Raising a lower bound a few operators at a time: 4 electrons in 5 orbitals of lithium acetylide

Lithium acetylide (C₂HLi, SMILES [Li]C#C, with its heavy atoms numbered from the left). Bond lengths in Å: C2–C3 1.21; C3–H 1.06. We keep 4 electrons in 5 localized RHF/def2-SVP orbitals, and freeze the other 12. Filled in the mean field: 1 = σ(C3–H), 2 = π(C2–C3). Empty: 3 = p(Li), 4 = π*(C2–C3), 5 = σ*(C3–H).

Let a_p and b_p remove an up and a down electron from orbital p, and E_pq = a_p†a_q + b_p†b_q. Then H = Σ h_pq E_pq + ½ Σ (pq|rs) (E_pq E_rs − δ_qr E_ps) is defined by these rounded integrals, with h_pq = h_qp and (pq|rs) = (qp|rs) = (rs|pq). Any others are set to zero. That can drop small repulsion integrals, apart from their mean field, which we add to h. With that and the rounding, this H is only a model of the active space. Energies are in millihartree.
h11 = −2106, h22 = −1503, h33 = −498, h44 = −1176, h55 = −1155, h15 = −161, h23 = 126, h24 = 222, h34 = −96
(11|11) = 705, (11|22) = 370, (11|33) = 136, (11|44) = 397, (11|55) = 663, (22|22) = 459, (22|33) = 188, (22|44) = 474, (22|55) = 366, (33|33) = 263, (33|44) = 195, (33|55) = 135, (44|44) = 523, (44|55) = 391, (55|55) = 681
(12|12) = 20, (14|14) = 31, (15|15) = 156, (23|23) = 12, (24|24) = 130, (25|25) = 13, (34|34) = 7, (45|45) = 22
(11|15) = 16, (11|23) = −40, (11|24) = −121, (11|34) = 23, (22|15) = 79, (22|23) = −49, (22|24) = −4, (33|15) = 15, (33|23) = 10, (33|24) = 30, (33|34) = −4, (44|15) = 90, (44|23) = −53, (44|24) = 14, (44|34) = −4, (55|15) = −7, (55|23) = −41, (55|24) = −117, (55|34) = 23
(12|13) = −3, (12|14) = −24, (12|25) = 14, (12|35) = −3, (12|45) = −18, (13|14) = 4, (13|25) = −3, (13|45) = 3, (14|25) = −17, (14|35) = 4, (14|45) = 23, (15|23) = −14, (15|24) = −34, (15|34) = 8, (23|24) = 5, (24|34) = −26, (25|35) = −3, (25|45) = −16, (35|45) = 3

E₀ is the lowest energy of this finite-basis H for N↑ = 2 up and N↓ = 2 down electrons. Write u_p = a_p†a_p and d_p = b_p†b_p for the occupations. ⟨H⟩ is linear in the moments, the expectation values of normal-ordered products, which make up the reduced density matrices (RDMs). As H is real, we can take the state to be real, so that a product and its adjoint have the same moment. We also average every state over exchanging up and down, so that ⟨d1⟩ = ⟨u1⟩ and so on. Minimizing ⟨H⟩ over all values of the moments that meet a chosen set of necessary conditions is a semidefinite program, and gives a lower bound (the variational 2-RDM method, or bootstrap).

The N-representability conditions that we impose are:
- Sum rules: ⟨(N↑ − 2)X⟩ = ⟨(N↓ − 2)X⟩ = 0, where X is 1, a_p†a_q or b_p†b_q.
- Box bounds: a product of occupations has a moment between 0 and 1, and any other moment is within ±0.5.
- ⟨A†A⟩ ≥ 0 for each single operator A that is a product of one or two creators or annihilators.
- The square O†O has ⟨O†O⟩ ≥ 0 for every real combination O of the operators in a chosen basis, so that their moment matrix ⟨A†B⟩ is positive semidefinite. It has a block for each way of changing N↑ and N↓, up to exchanging them: a†a (with b†b and 1), a†b, aa, ba, a†a†, a†b†, a and a†. Complete blocks give the P (pair), Q (hole pair) and G (particle–hole) conditions.

This H is small enough to diagonalize, so we do that first. To make a trial state, we take the main kets of the exact lowest state, and optimize and round their amplitudes. This trial state, which we don't normalize, gives an upper bound. In its kets, pq creates the singlet pair a_p†b_q† + a_q†b_p†, and pp creates a_p†b_p†.
ψ = 100|11 22⟩ − 16|11 44⟩ − 8|22 55⟩ − 2|11 34⟩ − 2|12 45⟩ + |15 23⟩ − |22 44⟩ + |44 55⟩
Its energy is U ≈ −4650.668, and its correlation energy, counted from its first ket, is 37. The orbitals hold 1.99, 1.95, 0.00, 0.05 and 0.01 electrons. By the gap we mean U minus the lower bound, and by a gain or loss a rise or fall of the lower bound. We also solve with complete blocks beforehand, and use that bound and E₀ to judge our progress and decide when to stop.

We start with the operators that come nearest to annihilating ψ, those whose ⟨A†A⟩ in ψ is under 0.5 times its average over all states with this number and spin:
Block a†a: all but the constant, u1, u2, a3†a1, a3†a2, a4†a1, a4†a2, a5†a1, a5†a2, d1, d2, b3†b1, b3†b2, b4†b1, b4†b2, b5†b1 and b5†b2
Block a†b: all but a3†b1, a3†b2, a4†b1, a4†b2, a5†b1 and a5†b2
Block aa: all but a2a1
Block ba: all but b1a1, b2a1, b1a2 and b2a2
Block a†a†: all but a3†a4†, a3†a5† and a4†a5†
Block a†b†: all but a3†b3†, a3†b4†, a3†b5†, a4†b3†, a4†b4†, a4†b5†, a5†b3†, a5†b4† and a5†b5†
Block a: a3, a4, a5
Block a†: a1†, a2†
The bound is then −5168.

At each step we look for single operators or small groups that would rule out the current minimizer, and shortlist them, mainly by cheap estimates that use ψ. We try each candidate by solving again, and keep the one that raises the bound most per operator. Those that we show or work through are picked afterwards: the winner, and a sample that favours large gains and violations. Choices are made before rounding, and ties or very near ties are broken arbitrarily. Gains, losses and computed bounds follow from the rounded gaps, so a very small gain or loss shows as zero. Moments, matrix entries, weights and other diagnostics are each rounded from unrounded values, so they can disagree in the last digits, or show as zero when small. Numbers are computed in floating point unless they are called proved. Proved bounds are rounded outwards, and the windows between them come from the printed numbers, as do percentages. By the minimizer we mean the optimal moments, taken near their analytic centre if they aren't unique.

The dual solution is a certificate: it writes ⟨H⟩ as the bound plus nonnegative terms, such as weighted squares. A term's slack is its value in ψ, so the slacks add up to the gap and show where the bound, or ψ, falls short. In a tight certificate, an operator's square can therefore have a large weight only if the operator nearly annihilates ψ. A certificate's split into squares isn't unique, so squares that we quote in different places can come from different splits.

Step 1. The gap is 517. We try 30 candidates, and show 10.
Terms with most slack, taking at most one from each block: 312(0.5 + ⟨a1†b1†b5a5⟩) has 131; 260(0.5 + ⟨a2†b2†b4a4⟩) has 90.
(a) The minimizer has ⟨a1†a2†a5a4⟩ = −0.5 (0.00 in ψ; coefficient 68 in ⟨H⟩, counting every term with this moment), ⟨a1†b2†b4a5⟩ = 0.5 (0.02 in ψ; coefficient −136 in ⟨H⟩), ⟨u2⟩ = 1, ⟨u5⟩ = 0, ⟨u1u5⟩ = 0, ⟨u2u4⟩ = 0 and ⟨a1†b5†b1a5⟩ = 0. For O = a1†a5 + b1†b5 − 0.7 a4†a2,
⟨O†O⟩ = 2[⟨u5⟩ − ⟨u1u5⟩] + 0.49[⟨u2⟩ − ⟨u2u4⟩] + 2⟨a1†b5†b1a5⟩ + 1.4⟨a1†a2†a5a4⟩ − 1.4⟨a1†b2†b4a5⟩ = 0.00 + 0.49 + 0.00 − 0.70 − 0.70 = −0.91, against 0.46 in ψ.
Adding a4†a2 would constrain ⟨a2†b2†b4a4⟩, ⟨a1†b2†b4a5⟩, ⟨a1†a2†a5a4⟩ and ⟨a2†b2†b4a3⟩, whose box-bound terms have slack 90 + 65 + 34 + 10 = 199. It gains 214.
(b) The minimizer has ⟨a1†a2†a5a4⟩ = −0.5 (0.00 in ψ; coefficient 68 in ⟨H⟩) and ⟨a1†a2†a5a3⟩ = −0.5 (−0.01 in ψ; coefficient 44 in ⟨H⟩). For A = a2†a3, B = a2†a4 and C = a5†a1,
⟨A†A⟩ = ⟨u3⟩ − ⟨u2u3⟩ = 0
⟨A†B⟩ = ⟨a3†a4⟩ − ⟨u2a3†a4⟩ = 0, ⟨B†B⟩ = ⟨u4⟩ − ⟨u2u4⟩ = 0
⟨A†C⟩ = −⟨a1†a2†a5a3⟩ = 0.5, ⟨B†C⟩ = −⟨a1†a2†a5a4⟩ = 0.5, ⟨C†C⟩ = ⟨u1⟩ − ⟨u1u5⟩ = 1
So O = A + B − 0.7C has ⟨O†O⟩ = −0.91, against 0.51 in ψ.
Adding a5†a1 would constrain ⟨a1†b1†b5a5⟩, ⟨a1†b2†b4a5⟩, ⟨a1†a2†a5a4⟩, ⟨a1†b2†b3a5⟩ and ⟨a1†a2†a5a3⟩, whose box-bound terms have slack 131 + 65 + 34 + 27 + 22 = 279. It gains 280.
Gains from other candidates: a5†a2 → 106; b4†b2 → 214; b5†b1 → 280; b5†b2 → 106; a4†b2 → 150; b2a1 → 131; a4†b4† → 133; a4†b5† → 97.
We keep a5†a1, which moves an electron from σ(C3–H) to σ*(C3–H). To see why b1†b5 and a5†a1 go together, note that b1†b5|22 55⟩ = a5†a1|11 22⟩. These kets have amplitudes −8 and 100 in ψ, so they cancel in b1†b5 + 0.08 a5†a1. Its square averages to 0.00060 in ψ, against 0.0069 for b1†b5 alone. The new certificate has a5†a1 in the square of b1†b5 − 0.44 b2†b4 − 0.22 a2†a4 + 0.19 a5†a1 + …, with weight 834, and its cross terms with a5†a1 supply all of the coefficient 312 of ⟨a1†b1†b5a5⟩ in ⟨H⟩.

Step 2. The gap is 236.5. We try 29 candidates, and show 13.
Terms with most slack: 260(0.5 + ⟨a2†b2†b4a4⟩) has 90; 68(0.5 − ⟨a1†b2†b5a4⟩) has 33; 62(0.5 + ⟨a1†b1†b4a4⟩) has 30.
(a) The minimizer has ⟨a1†b1†b4a3⟩ = −0.5 (0.00 in ψ; coefficient 16 in ⟨H⟩), ⟨u1d1⟩ = 0.97 and ⟨u3d4⟩ = 0.00. For O = b4a3 + 0.4 b1a1,
⟨O†O⟩ = ⟨u3d4⟩ + 0.16⟨u1d1⟩ + 0.8⟨a1†b1†b4a3⟩ = 0.00 + 0.16 − 0.40 = −0.24, against 0.16 in ψ.
Adding b1a1 would constrain ⟨a1†b1†b4a4⟩ and ⟨a1†b1†b4a3⟩, whose box-bound terms have slack 30 + 8 = 38. It gains 39.4.
(b) The minimizer has ⟨a1†b2†b5a4⟩ = 0.5 (0.02 in ψ; coefficient −68 in ⟨H⟩), ⟨a2†b2†b4a4⟩ = −0.5 (−0.16 in ψ; coefficient 260 in ⟨H⟩), ⟨u2⟩ = 0.98, ⟨u4⟩ = 0.01, ⟨u5⟩ = 0.01, ⟨u1d5⟩ = 0.00, ⟨u2d4⟩ = 0.00 and ⟨a1†b4†b5a2⟩ = −0.01. For O = a1†b5 − a2†b4 + 0.7 a4†b2,
⟨O†O⟩ = [⟨u5⟩ − ⟨u1d5⟩] + [⟨u4⟩ − ⟨u2d4⟩] + 0.49[⟨u2⟩ − ⟨u2d4⟩] + 2⟨a1†b4†b5a2⟩ − 1.4⟨a1†b2†b5a4⟩ + 1.4⟨a2†b2†b4a4⟩ = 0.01 + 0.01 + 0.48 − 0.02 − 0.70 − 0.70 = −0.92, against 0.27 in ψ.
Adding a4†b2 would constrain ⟨a2†b2†b4a4⟩, ⟨a1†b2†b5a4⟩ and ⟨a2†b2†b4a3⟩, whose box-bound terms have slack 90 + 33 + 10 = 133. It gains 123.6.
(c) The minimizer has ⟨a2†b2†b3a3⟩ = −0.5 (0.00 in ψ; coefficient 24 in ⟨H⟩), ⟨a2†b2†b5a5⟩ = −0.5 (0.00 in ψ; coefficient 26 in ⟨H⟩), ⟨u2d2⟩ = 0.97, ⟨u3d3⟩ = 0.00, ⟨u5d5⟩ = 0 and ⟨a3†b3†b5a5⟩ = 0. For O = b3a3 + b5a5 + 0.7 b2a2,
⟨O†O⟩ = ⟨u3d3⟩ + ⟨u5d5⟩ + 0.49⟨u2d2⟩ + 2⟨a3†b3†b5a5⟩ + 1.4⟨a2†b2†b3a3⟩ + 1.4⟨a2†b2†b5a5⟩ = 0.00 + 0.00 + 0.48 + 0.00 − 0.70 − 0.70 = −0.92, against 0.48 in ψ.
Adding b2a2 would constrain ⟨a2†b2†b4a4⟩, ⟨a2†b2†b5a5⟩, ⟨a2†b2†b3a3⟩ and ⟨a2†b2†b4a3⟩, whose box-bound terms have slack 90 + 13 + 12 + 10 = 125. It gains 124.1.
Gains from other candidates: a3†a2 → 23.2; a4†a2 → 116.9; b4†b1 → 69.2; b4†b2 → 101.8; b1a2 → 32.4; a3†b4† → 16.9; a3†b4†, a4†b4† and a5†b5† → 141.8; a4†b3† → 16.9; a4†b4† → 109.3; a5†b5† → 15.1.
We keep b2a2, which takes a pair from π(C2–C3). Note that b4a4|11 44⟩ = b2a2|11 22⟩. These kets have amplitudes −16 and 100 in ψ, so they cancel in b4a4 + 0.16 b2a2. Its square averages to 0.00011 in ψ, against 0.025 for b4a4 alone. The new certificate has b2a2 in the square of b4a4 + 0.26 b2a2 + 0.1 b5a5 + 0.09 b3a3 + …, with weight 503, and its cross terms with b2a2 supply all of the coefficient 260 of ⟨a2†b2†b4a4⟩ in ⟨H⟩.

Step 3. The gap is 112.4. We try 30 candidates, and show 10.
Slack in each block or other part of the certificate, leaving out any that rounds to zero: box bounds 77, a†a 25, a†b 3, ba 6, a†b† 1.
Terms with most slack: 68(0.5 − ⟨a1†b2†b5a4⟩) has 33; 62(0.5 + ⟨a1†b1†b4a4⟩) has 30; the square of b1†b5 − 0.58 b2†b4 − 0.31 a2†a4 + 0.27 a5†a1 + … with weight 450 has 22.
(a) The minimizer has ⟨a1†b1†b4a3⟩ = −0.5 (0.00 in ψ; coefficient 16 in ⟨H⟩), ⟨a1†b1†b4a4⟩ = −0.5 (−0.01 in ψ; coefficient 62 in ⟨H⟩), ⟨u1⟩ = 0.99, ⟨u3⟩ = 0.01, ⟨u4⟩ = 0.06, ⟨u1u3⟩ = 0.01, ⟨u1u4⟩ = 0.06, ⟨a3†a4⟩ = 0.02 and ⟨u1a3†a4⟩ = 0.02. For O = b1†b3 + b1†b4 + 0.8 a4†a1,
⟨O†O⟩ = [⟨u3⟩ − ⟨u1u3⟩] + [⟨u4⟩ − ⟨u1u4⟩] + 0.64[⟨u1⟩ − ⟨u1u4⟩] + 2[⟨a3†a4⟩ − ⟨u1a3†a4⟩] + 1.6⟨a1†b1†b4a3⟩ + 1.6⟨a1†b1†b4a4⟩ = 0.00 + 0.00 + 0.60 + 0.00 − 0.80 − 0.80 = −1.00, against 0.60 in ψ.
Adding a4†a1 would constrain ⟨a1†b2†b5a4⟩, ⟨a1†b1†b4a4⟩ and ⟨a1†b1†b4a3⟩, whose box-bound terms have slack 33 + 30 + 8 = 71. It gains 68.1.
(b) The minimizer has ⟨u1d1⟩ = 0.98, ⟨u3d4⟩ = 0.00 and ⟨a3†b4†b3a4⟩ = 0.00. For O = b4a3 + b3a4 + 0.7 b1a1,
⟨O†O⟩ = 2⟨u3d4⟩ + 0.49⟨u1d1⟩ + 2⟨a3†b4†b3a4⟩ + 2.8⟨a1†b1†b4a3⟩ = 0.00 + 0.48 + 0.00 − 1.40 = −0.92, against 0.49 in ψ.
Adding b1a1 would constrain ⟨a1†b1†b4a4⟩ and ⟨a1†b1†b4a3⟩, whose box-bound terms have slack 30 + 8 = 38. It gains 39.6.
(c) For O = b1†b4 + 0.4 a3†a1,
⟨O†O⟩ = [⟨u4⟩ − ⟨u1u4⟩] + 0.16[⟨u1⟩ − ⟨u1u3⟩] + 0.8⟨a1†b1†b4a3⟩ = 0.00 + 0.16 − 0.40 = −0.24, against 0.16 in ψ.
Adding a3†a1 would constrain ⟨a1†b1†b4a3⟩ and ⟨a1†b2†b5a3⟩, whose box-bound terms have slack 8 + 6 = 14. It gains 13.5.
Gains from other candidates: a3†a1, a4†a1 and a5†a2 → 75.2; b4†b1 → 68.1; a3†b1 → 8.8; a3†b2 → 5.3; a4†b1 → 48.9; a3†b4† → 7.7; a4†b4† → 31.4.
We keep a4†a1, which moves an electron from σ(C3–H) to π*(C2–C3).

If a square averages to −v at the minimizer, forcing it up to zero should raise the bound by about kv²/2, where k is its stiffness. A new operator often gains more than that, since it allows other squares too. One extra solve gives the stiffness of every square: 1/k = gᵀ(∇²Φ)⁻¹g, where g is the gradient of that average with respect to the independent moments, and Φ = −μ Σ log det is the interior-point solver's barrier, summed over the blocks and scalar inequalities, at the central path's point with μ = gap/200. These estimates can be a poor guide, so we leave them out at steps where box bounds account for much of the gap.

Step 4. The gap is 44.3. We try 24 candidates, and show 9.
Terms with most slack: the square of b1†b5 − 0.49 b2†b4 + 0.25 a5†a1 − 0.22 d3 + … with weight 568 has 21; 12(0.5 − ⟨a1†b2†b5a3⟩) has 6.
(a) The minimizer has ⟨a1†b2†b4a5⟩ = 0.21 (0.02 in ψ; coefficient −136 in ⟨H⟩). For A = b1†b5, B = b2†b4, C = a4†a2 and D = a5†a1,
⟨A†A⟩ = ⟨u5⟩ − ⟨u1u5⟩ = 0.02
⟨A†B⟩ = −⟨a1†a4†a5a2⟩ = −0.023, ⟨B†B⟩ = ⟨u4⟩ − ⟨u2u4⟩ = 0.06
⟨A†C⟩ = ⟨a1†b2†b4a5⟩ = 0.21, ⟨B†C⟩ = ⟨a2†b2†b4a4⟩ = −0.23, ⟨C†C⟩ = ⟨u2⟩ − ⟨u2u4⟩ = 0.94
⟨A†D⟩ = ⟨a1†b1†b5a5⟩ = −0.12, ⟨B†D⟩ = ⟨a1†b2†b4a5⟩ = 0.21, ⟨C†D⟩ = −⟨a1†a4†a5a2⟩ = −0.02, ⟨D†D⟩ = ⟨u1⟩ − ⟨u1u5⟩ = 0.98
So O = A − 0.9B − 0.4C + 0.3D has ⟨O†O⟩ = −0.17, against 0.10 in ψ.
Adding a4†a2 would give the enlarged matrix the lowest eigenvalue −0.090, whose eigenvector's square has stiffness 3800, which suggests a gain of 15. It gains 19.4.
(b) The minimizer has ⟨a1†b2†b4a5⟩ = 0.213 (0.02 in ψ; coefficient −136 in ⟨H⟩), ⟨u1d2⟩ = 0.932 (0.967 in ψ), ⟨u1⟩ = 0.983, ⟨u2⟩ = 0.935, ⟨u4⟩ = 0.06, ⟨u5⟩ = 0.02 and ⟨u4d5⟩ = 0.01. For O = a1†b2† − 0.2 a5†b4†,
⟨O†O⟩ = [1 − ⟨u1⟩ − ⟨u2⟩ + ⟨u1d2⟩] + 0.04[1 − ⟨u4⟩ − ⟨u5⟩ + ⟨u4d5⟩] − 0.4⟨a1†b2†b4a5⟩ = 0.014 + 0.037 − 0.085 = −0.034, against 0.032 in ψ.
Adding a5†b4† would give eigenvalue −0.037 and stiffness 3700, so we expect 2.5. It gains 4.3.
Gains from other candidates: a4†b2 → 1.4; a5†b1 → 7.8; b1a1 → 4.0; b2a1 → 13.4; b1a2 → 13.4; a4†b4† → 3.0; a5†b3† → 4.8.
We keep a4†a2, which moves an electron from π(C2–C3) to π*(C2–C3). Note that b2†b4|11 44⟩ = a4†a2|11 22⟩. These kets have amplitudes −16 and 100 in ψ, so they cancel in b2†b4 + 0.16 a4†a2. Its square averages to 0.00080 in ψ, against 0.026 for b2†b4 alone. The new certificate has a4†a2 in the square of b1†b5 − 0.72 b2†b4 + 0.61 u4 − 0.18 a4†a2 + …, with weight 298, and its cross terms with a4†a2 supply −109 of the coefficient −136 of ⟨a1†b2†b4a5⟩ in ⟨H⟩.

Step 5. The gap is 24.85. We try 24 candidates, and show 7.
Slack by part: box bounds 6.0, a†a 12.6, a†b 4.3, aa 0.4, ba 1.3, a†b† 0.3.
Terms with most slack: the square of b1†b5 + 0.23 u4 − 0.17 b2†b3 + 0.17 a1†a5 + … with weight 1023 has 6; 12(0.5 − ⟨a1†b2†b5a3⟩) has 6; the square of a1†b2 + 0.53 a1†b4 + 0.32 a2†b5 − 0.29 a5†b3 + … with weight 330 has 2.5.
(a) The minimizer has ⟨a1†b2†b5a3⟩ = 0.5 (0.00 in ψ; coefficient −12 in ⟨H⟩), ⟨u2⟩ = 0.96, ⟨u3⟩ = 0.01, ⟨u1u3⟩ = 0.00 and ⟨u2u5⟩ = 0.00. For O = b1†b3 − 0.4 a5†a2,
⟨O†O⟩ = [⟨u3⟩ − ⟨u1u3⟩] + 0.16[⟨u2⟩ − ⟨u2u5⟩] − 0.8⟨a1†b2†b5a3⟩ = 0.01 + 0.15 − 0.40 = −0.24, against 0.15 in ψ.
Adding a5†a2 would give eigenvalue −0.22 and stiffness 2100, so we expect 51, except that a gain can't exceed the gap. It gains 7.38.
(b) The minimizer has ⟨u1⟩ = 0.98 and ⟨u5⟩ = 0.02. For O = b2†b5 − 0.4 a3†a1,
⟨O†O⟩ = [⟨u5⟩ − ⟨u2u5⟩] + 0.16[⟨u1⟩ − ⟨u1u3⟩] − 0.8⟨a1†b2†b5a3⟩ = 0.02 + 0.16 − 0.40 = −0.22, against 0.16 in ψ.
Adding a3†a1 would give eigenvalue −0.20 and stiffness 2200, so we expect 44, except that a gain can't exceed the gap. It gains 5.92.
Gains from other candidates: b4†b1 → 0.38; b5†b2 → 6.20; a5†b1 → 6.55; b1a2 → 5.58; a5†b3† → 4.57.
We keep a5†a2, which moves an electron from π(C2–C3) to σ*(C3–H).

Step 6. The gap is 17.47. We try 26 candidates, and show 9.
Slack by part: a†a 10.9, a†b 4.2, aa 1.0, ba 1.0, a†b† 0.4.
Terms with most slack: the square of b1†b5 + 0.21 u4 − 0.17 b2†b3 + 0.17 a1†a5 + … with weight 1041 has 5.8; the square of a1†b2 + 0.5 a1†b4 + 0.28 a2†b5 − 0.23 a5†b3 + … with weight 336 has 2.6.
The off-diagonal moments that lower the minimizer's energy most, relative to ψ, are ⟨a1†b1†b5a5⟩ = −0.13 (−0.08 in ψ; coefficient 312 in ⟨H⟩), ⟨d1a2†a4⟩ = 0.014 (0.000 in ψ; coefficient −484 in ⟨H⟩), ⟨a1†b1†b4a4⟩ = −0.08 (−0.01 in ψ; coefficient 62 in ⟨H⟩) and ⟨a1†a2†a5a4⟩ = −0.06 (0.00 in ψ; coefficient 68 in ⟨H⟩).
add | lowest eigenvector of the enlarged matrix | eigenvalue −v | eigenvector's square in ψ | k | kv²/2 | gain
b4†b2 | 0.7 b1†b5 − 0.6 a2†a4 − 0.2 b4†b2 + 0.1 a5†a1 + … | −0.015 | 0.010 | 17000 | 1.9 | 2.10
b5†b1 | 0.7 a1†a5 − 0.6 b2†b4 − 0.2 a4†a2 + 0.1 b5†b1 + … | −0.015 | 0.010 | 18000 | 2.0 | 2.68
b5†b2 | 0.8 b1†b4 + 0.3 b1†b3 − 0.3 a1†a3 + 0.08 b5†b2 + … | −0.0053 | 0.017 | 20000 | 0.28 | 0.79
a4†b2, a5†b1 | 0.8 a1†b5 − 0.5 a2†b4 − 0.2 a2†b3 + 0.1 a4†b2 + … | −0.023 | 0.0066 | 2900 | 0.77 | 2.12
a5†b1 | 0.9 a1†b5 − 0.2 a2†b3 + 0.2 a1†b1 − 0.1 a5†b1 + … | −0.0093 | 0.0053 | 14000 | 0.61 | 0.80
b1a1 | 0.8 b5a5 + 0.5 b4a4 + 0.2 b1a1 + 0.09 b2a2 + … | −0.024 | 0.0071 | 14000 | 4.0 | 4.39
b2a1, b1a2 | 0.6 b5a3 + 0.6 b3a5 + 0.3 b5a4 + 0.3 b4a5 + … | −0.0019 | 0.0045 | 3000 | 0.01 | 0.01
a4†b4† | 0.7 a2†b2† + 0.6 a1†b1† + 0.2 a2†b4† + 0.2 a4†b4† + … | −0.021 | 0.0056 | 7000 | 1.5 | 2.14
a5†b5† | a1†b1† − 0.2 a1†b5† − 0.2 a5†b1† + 0.1 a5†b5† + … | −0.017 | 0.0034 | 16000 | 2.3 | 1.45
We keep b1a1, which takes a pair from σ(C3–H). Note that b5a5|22 55⟩ = b1a1|11 22⟩. These kets have amplitudes −8 and 100 in ψ, so they cancel in b5a5 + 0.08 b1a1. Its square averages to 0.000013 in ψ, against 0.0063 for b5a5 alone. The new certificate has b1a1 in the square of b5a5 + 0.17 b4a4 − 0.14 b5a1 + 0.12 b1a1 + …, with weight 586, and its cross terms with b1a1 supply 142 of the coefficient 312 of ⟨a1†b1†b5a5⟩ in ⟨H⟩.

Step 7. The gap is 13.08. We try 30 candidates, and show 11.
(a) The minimizer has ⟨a1†b2†b5a4⟩ = 0.071 (0.02 in ψ; coefficient −68 in ⟨H⟩), ⟨a1†b2†b3a5⟩ = 0.040 (0.010 in ψ; coefficient −56 in ⟨H⟩), ⟨u1d2⟩ = 0.96, ⟨u3d5⟩ = 0.000, ⟨u4d5⟩ = 0.004 and ⟨a3†b5†b4a5⟩ = 0.0000. For O = b5a3 + b4a5 − 0.1 b1a2,
⟨O†O⟩ = ⟨u3d5⟩ + ⟨u4d5⟩ + 0.01⟨u1d2⟩ + 2⟨a3†b5†b4a5⟩ − 0.2⟨a1†b2†b3a5⟩ − 0.2⟨a1†b2†b5a4⟩ = 0.0000 + 0.0040 + 0.0096 + 0.0000 − 0.0080 − 0.0142 = −0.0086, against 0.0052 in ψ.
Adding b1a2 would give eigenvalue −0.0073 and stiffness 28000, so we expect 0.75. It gains 1.27.
(b) The minimizer has ⟨a1†a2†a5a4⟩ = −0.06 (0.00 in ψ; coefficient 68 in ⟨H⟩) and ⟨a1†b1†b5a5⟩ = −0.12 (−0.08 in ψ; coefficient 312 in ⟨H⟩). For A = b1†b5, B = a2†a4, C = a5†a1 and D = b4†b2,
⟨A†A⟩ = ⟨u5⟩ − ⟨u1u5⟩ = 0.016
⟨A†B⟩ = ⟨a1†b4†b2a5⟩ = −0.0057, ⟨B†B⟩ = ⟨u4⟩ − ⟨u2u4⟩ = 0.029
⟨A†C⟩ = ⟨a1†b1†b5a5⟩ = −0.115, ⟨B†C⟩ = −⟨a1†a2†a5a4⟩ = 0.064, ⟨C†C⟩ = ⟨u1⟩ − ⟨u1u5⟩ = 0.98
⟨A†D⟩ = −⟨a1†a2†a5a4⟩ = 0.064, ⟨B†D⟩ = ⟨a2†b2†b4a4⟩ = −0.152, ⟨C†D⟩ = ⟨a1†b4†b2a5⟩ = −0.01, ⟨D†D⟩ = ⟨u2⟩ − ⟨u2u4⟩ = 0.97
So O = A − 0.9B + 0.2C − 0.2D has ⟨O†O⟩ = −0.021, against 0.019 in ψ.
Adding b4†b2 would give eigenvalue −0.014 and stiffness 25000, so we expect 2.5. It gains 2.61.
Gains from other candidates: b3†b2 → 0.76; b5†b1 → 2.74; a3†b2, a4†b2 and a5†b1 → 1.96; a4†b1 → 0.24; a4†b2 and a5†b1 → 1.70; a5†b1 → 0.05; b2a1 → 1.27; a4†b4† → 1.64; a5†b5† → 1.35.
We keep b5†b1, which moves an electron from σ(C3–H) to σ*(C3–H). Note that a1†a5|22 55⟩ = b5†b1|11 22⟩. These kets have amplitudes −8 and 100 in ψ, so they cancel in a1†a5 + 0.08 b5†b1. Its square averages to 0.00060 in ψ, against 0.0069 for a1†a5 alone.

Step 8. The gap is 10.34. We try 30 candidates, and show 11.
Terms with most slack: the square of b1†b5 − 0.9 b2†b4 + 0.73 u5 + 0.66 a1†a5 + … with weight 249 has 2.5; the square of a1†b2 + 0.58 a1†b4 − 0.34 a5†b3 + 0.08 a2†b5 + … with weight 371 has 2.3.
(a) The minimizer has ⟨a1†b2†b5a4⟩ = 0.07 (0.02 in ψ; coefficient −68 in ⟨H⟩) and ⟨u2d4⟩ = 0.0034 (0.0005 in ψ). For A = a2†b4, B = a4†b2 and C = a5†b1,
⟨A†A⟩ = ⟨u4⟩ − ⟨u2d4⟩ = 0.0259
⟨A†B⟩ = −⟨a2†b2†b4a4⟩ = 0.157, ⟨B†B⟩ = ⟨u2⟩ − ⟨u2d4⟩ = 0.96
⟨A†C⟩ = −⟨a1†b2†b5a4⟩ = −0.067, ⟨B†C⟩ = −⟨a1†b4†b5a2⟩ = 0.00, ⟨C†C⟩ = ⟨u1⟩ − ⟨u1d5⟩ = 0.98
So O = A − 0.16B + 0.07C has ⟨O†O⟩ = −0.0043, against 0.0030 in ψ.
Adding a4†b2 and a5†b1 would give eigenvalue −0.021 and stiffness 4300, so we expect 0.95. They gain 1.12, and separately they gain 0.59 and 0.06.
(b) The minimizer has ⟨u2d5⟩ = 0.0114 (0.007 in ψ), ⟨u1⟩ = 0.9851 (0.993 in ψ), ⟨u2⟩ = 0.9673 (0.973 in ψ), ⟨u4⟩ = 0.029, ⟨u5⟩ = 0.015, ⟨u1u5⟩ = 0, ⟨u1d2⟩ = 0.9649, ⟨u1d4⟩ = 0.0231, ⟨u2u4⟩ = 0 and ⟨u4d5⟩ = 0.0045. For O = u1 − d2 + 0.9 u5 − 0.8 d4,
⟨O†O⟩ = ⟨u1⟩ + ⟨u2⟩ + 0.81⟨u5⟩ + 0.64⟨u4⟩ − 2⟨u1d2⟩ + 1.8⟨u1u5⟩ − 1.6⟨u1d4⟩ − 1.8⟨u2d5⟩ + 1.6⟨u2u4⟩ − 1.44⟨u4d5⟩ = 1.9831 (diagonal) − 1.9938 (cross terms) = −0.0107, against 0.0020 in ψ.
Adding u1 and d2 would give eigenvalue −0.0081 and stiffness 68000, so we expect 2.2. They gain 3.85, and separately they gain 0.19 and 0.16.
Gains from other candidates: u2, d1 and d2 → 3.99; d1 → 0.17; b4†b2 → 0.26; a4†b1 → 0.03; a4†b2 → 0.59; a5†b1 → 0.06; b2a1 → 0.54; b2a1 and b1a2 → 1.77; a4†b4† → 1.30.
We keep u1 and d2.

Step 9. The gap is 6.49. We try 24 candidates, and show 10.
Terms with most slack: the square of b1†b4 − 0.74 b2†b5 + 0.4 b1†b3 − 0.39 b1†b2 + … with weight 234 has 1.9; the square of a3a1 − 0.94 a5a2 − 0.11 a5a3 + 0.04 a4a1 + … with weight 222 has 0.9.
(a) The minimizer has ⟨a1†b2†b5a4⟩ = 0.08 (0.02 in ψ; coefficient −68 in ⟨H⟩). For A = a1†b5, B = a2†b4, C = a4†b2 and D = a5†b1,
⟨A†A⟩ = ⟨u5⟩ − ⟨u1d5⟩ = 0.009
⟨A†B⟩ = −⟨a1†b4†b5a2⟩ = −0.001, ⟨B†B⟩ = ⟨u4⟩ − ⟨u2d4⟩ = 0.025
⟨A†C⟩ = −⟨a1†b2†b5a4⟩ = −0.076, ⟨B†C⟩ = −⟨a2†b2†b4a4⟩ = 0.157, ⟨C†C⟩ = ⟨u2⟩ − ⟨u2d4⟩ = 0.97
⟨A†D⟩ = −⟨a1†b1†b5a5⟩ = 0.096, ⟨B†D⟩ = −⟨a1†b2†b5a4⟩ = −0.076, ⟨C†D⟩ = −⟨a1†b4†b5a2⟩ = 0.00, ⟨D†D⟩ = ⟨u1⟩ − ⟨u1d5⟩ = 0.99
So O = A − B + 0.2C − 0.2D has ⟨O†O⟩ = −0.048, against 0.011 in ψ.
Adding a4†b2 and a5†b1 would give eigenvalue −0.024 and stiffness 4400, so we expect 1.3. They gain 1.58, and separately they gain 0.61 and 0.26.
(b) The minimizer has ⟨a1†b2†b5a4⟩ = 0.076 (0.02 in ψ; coefficient −68 in ⟨H⟩), ⟨u1d2⟩ = 0.97, ⟨u3d5⟩ = 0.0002, ⟨u4d5⟩ = 0.0064, ⟨a1†b2†b3a5⟩ = 0.021 and ⟨a3†b5†b4a5⟩ = 0.0003. For O = b5a3 + 0.8 b4a5 − 0.1 b1a2,
⟨O†O⟩ = ⟨u3d5⟩ + 0.64⟨u4d5⟩ + 0.01⟨u1d2⟩ + 1.6⟨a3†b5†b4a5⟩ − 0.2⟨a1†b2†b3a5⟩ − 0.16⟨a1†b2†b5a4⟩ = 0.0002 + 0.0041 + 0.0097 + 0.0005 − 0.0042 − 0.0122 = −0.0019, against 0.0056 in ψ.
Adding b1a2 would give eigenvalue −0.0017 and stiffness 37000, so we expect 0.05. It gains 0.14.
Gains from other candidates: u2 → 0.14; a3†a2 → 0.60; a3†a2, b3†b2 and b4†b2 → 0.79; b4†b2 → 0.24; a4†b2 → 0.61; b2a1 and b1a2 → 0.48; a4†b4† and a5†b5† → 0.20; a5†b5† → 0.05.
We keep a4†b2 and a5†b1.

Step 10. The gap is 4.91. We try 24 candidates, and show 8.
Slack by part: a†a 3.14, a†b 0.62, aa 0.29, ba 0.86.
Off the diagonal, the energy is lowered most by ⟨a2†a3⟩ = −0.005 (0.000 in ψ; coefficient 504 in ⟨H⟩), ⟨a1†b1†b5a5⟩ = −0.086 (−0.079 in ψ; coefficient 312 in ⟨H⟩) and ⟨d1a2†a4⟩ = 0.004 (0.000 in ψ; coefficient −484 in ⟨H⟩).
add | eigenvector | −v | in ψ | k | kv²/2 | gain
1 | 0.5 d4 − 0.4 u4 + 0.4 u1 − 0.5 + … | −0.00076 | 0.00066 | 180000 | 0.05 | 0.09
a3†a2 | 0.6 b1†b5 + 0.5 a1†a5 − 0.4 b2†b4 − 0.07 a3†a2 + … | −0.0042 | 0.0032 | 95000 | 0.84 | 1.53
b3†b2 | 0.7 a1†a5 + 0.6 b1†b5 − 0.4 a2†a3 − 0.05 b3†b2 + … | −0.0027 | 0.0028 | 140000 | 0.51 | 1.06
b4†b1 | 0.7 a1†a3 + 0.4 a1†a4 − 0.3 b1†b4 + 0.03 b4†b1 + … | −0.00040 | 0.0011 | 350000 | 0.03 | 0.06
a2a1 | a5a3 + 0.2 a3a1 − 0.1 a5a2 + 0.03 a2a1 + … | −0.00069 | 0.00055 | 360000 | 0.09 | 0.10
b1a2 | 0.9 b5a3 + 0.3 b5a4 − 0.2 b3a5 − 0.05 b1a2 + … | −0.0015 | 0.0010 | 86000 | 0.10 | 0.24
a4†b4† | 0.8 a2†b2† + 0.6 a1†b1† + 0.1 a4†b4† − 0.03 a2†b4† + … | −0.0063 | 0.0028 | 12000 | 0.24 | 0.34
a4†b4†, a5†b5† | 0.7 a1†b1† + 0.7 a2†b2† + 0.1 a4†b4† + 0.07 a5†b5† + … | −0.010 | 0.0009 | 9900 | 0.50 | 0.71
We keep a3†a2, which moves an electron from π(C2–C3) to p(Li).

Step 11. The gap is 3.38. We try 18 candidates.
Off the diagonal, the energy is lowered most by ⟨a1†b1†b5a5⟩ = −0.088 (−0.079 in ψ; coefficient 312 in ⟨H⟩), ⟨d1a2†a4⟩ = 0.004 (0.000 in ψ; coefficient −484 in ⟨H⟩) and ⟨a1†b1†b4a4⟩ = −0.035 (−0.010 in ψ; coefficient 62 in ⟨H⟩).
As a check, we then solve for each operator not yet in block a†a, with these gains: the constant → 0.07; u2 → 0.07; a3†a1 → 0.01; d1 → 0.07; b3†b1 → 0.00; b3†b2 → 0.10; b4†b1 → 0.00; b4†b2 → 0.07; b5†b2 → 0.01.
And for each not yet in block a†b: a3†b1 → 0.00; a3†b2 → 0.03; a4†b1 → 0.00; a5†b2 → 0.00.
And for each not yet in block a†b†: a3†b3† → 0.00; a3†b4† → 0.00; a3†b5† → 0.00; a4†b3† → 0.00; a4†b4† → 0.46; a4†b5† → 0.00; a5†b3† → 0.00; a5†b4† → 0.00; a5†b5† → 0.03.
The same check in blocks aa and ba gives only gains that round to zero.
The best of these is also the best of our candidates. We keep a4†b4†, which puts a pair into π*(C2–C3).

Step 12. The gap is 2.918. We try 19 candidates, and show 9.
Slack by part: a†a 1.55, a†b 0.49, aa 0.16, ba 0.43, a†b† 0.29.
add | eigenvector | −v | in ψ | k | kv²/2 | gain
1 | 0.5 d4 − 0.4 u4 + 0.4 u1 − 0.5 + … | −0.00024 | 0.00067 | 380000 | 0.011 | 0.041
u2 | 0.6 u4 − 0.4 d4 + 0.4 u2 − 0.2 u1 + … | −0.00034 | 0.0010 | 200000 | 0.012 | 0.041
d1 | 0.5 d4 − 0.5 d1 − 0.5 u4 + 0.4 u1 + … | −0.00048 | 0.0011 | 82000 | 0.009 | 0.041
b3†b2 | 0.6 b1†b5 − 0.5 a2†a3 + 0.4 a1†a5 − 0.016 b3†b2 + … | −0.00019 | 0.00040 | 800000 | 0.014 | 0.074
b5†b2 | 0.8 b1†b3 + 0.5 b1†b4 − 0.3 b2†b5 + 0.012 b5†b2 + … | −0.000062 | 0.00039 | 390000 | 0.001 | 0.007
b2a1, b1a2 | 0.7 b5a4 + 0.7 b4a5 + 0.3 b5a3 + 0.3 b3a5 + … | −0.00086 | 0.00022 | 34000 | 0.013 | 0.023
a3†b3† | 0.9 a2†b2† + 0.4 a1†b1† + 0.2 a4†b4† + 0.014 a3†b3† + … | −0.00018 | 0.0022 | 550000 | 0.009 | 0.022
a3†b4† | 0.9 a2†b2† + 0.4 a1†b1† + 0.2 a4†b4† + 0.03 a3†b4† + … | −0.00074 | 0.0018 | 390000 | 0.11 | 0.102
a5†b5† | 0.8 a1†b1† + 0.5 a2†b2† − 0.1 a2†b4† + 0.07 a5†b5† + … | −0.0030 | 0.00057 | 51000 | 0.23 | 0.278
We keep a5†b5†, which puts a pair into σ*(C3–H).

With 14 operators added, the bound is −4653.308 and the gap is 2.640. We stop here, because little is left to gain in this way.

To judge what completing one block would gain, we can add up kv²/2 over the negative eigenvectors that it would have at the last minimizer:
block | lowest eigenvalue | Σ kv²/2 | gain
a†a | −0.0010 | 0.10 | 0.179
a†b | −0.00076 | 0.077 | 0.136
aa | 0 | 0 | 0.000
ba | −0.0014 | 0.049 | 0.119
a†a† | 0.0001 | 0 | 0.000
a†b† | −0.0014 | 0.10 | 0.170
Completing every block, which gives all of P, Q and G, would leave a gap of 2.150. Adding the T1 and T2 conditions as well, ⟨O†O + OO†⟩ ≥ 0 for every cubic O, would leave 0.511.

To see which of the first 11 choices still matter, we take each out of the final basis in turn:
operators | gain when added | loss if removed now
a5†a1 | 280 | 7.70
b2a2 | 124.1 | 0.82
a4†a1 | 68.1 | 0.118
a4†a2 | 19.4 | 21.25
a5†a2 | 7.38 | 0.040
b1a1 | 4.39 | 0.63
b5†b1 | 2.74 | 1.38
u1, d2 | 3.85 | 0.76
a4†b2, a5†b1 | 1.58 | 3.07
a3†a2 | 1.53 | 1.56
a4†b4† | 0.46 | 0.71

The sum-of-squares certificate for the conditions that we chose, rounded to rational numbers and verified in exact arithmetic, proves E₀ ≥ −4653.308. These are some of its main squares:
weight | operator | slack
572 | a1†a5 + 0.53 b1†b5 + 0.26 d4 − 0.23 u5 + … | 0.25
424 | a1†b5 − 0.2 a2†b3 − 0.13 a4†b4 − 0.09 a5†b1 + … | 0.09
344 | b1†b5 − 0.43 b2†b3 − 0.38 b2†b4 − 0.2 u3 + … | 0.21
245 | b4a4 + 0.18 b5a5 + 0.17 b4a2 + 0.17 b2a4 + … | 0.10
216 | a2†b4 − 0.52 a2†b3 + 0.26 a1†b1 + 0.18 a3†b3 + … | 0.12
205 | d4 + b2†b4 − 0.96 u1 + 0.96 d2 + … | 0.12
Since a1†a5 takes an electron from the nearly empty σ*(C3–H), it nearly annihilates ψ, and its square averages to only 0.0069 there.

With the trial state, we have proved −4653.308 ≤ E₀ ≤ −4650.667, a window of 2.641, or 7.1% of ψ's correlation energy. Our earlier diagonalization gave E₀ ≈ −4651.176, so the lower bound is off by 2.132 and the upper by 0.509.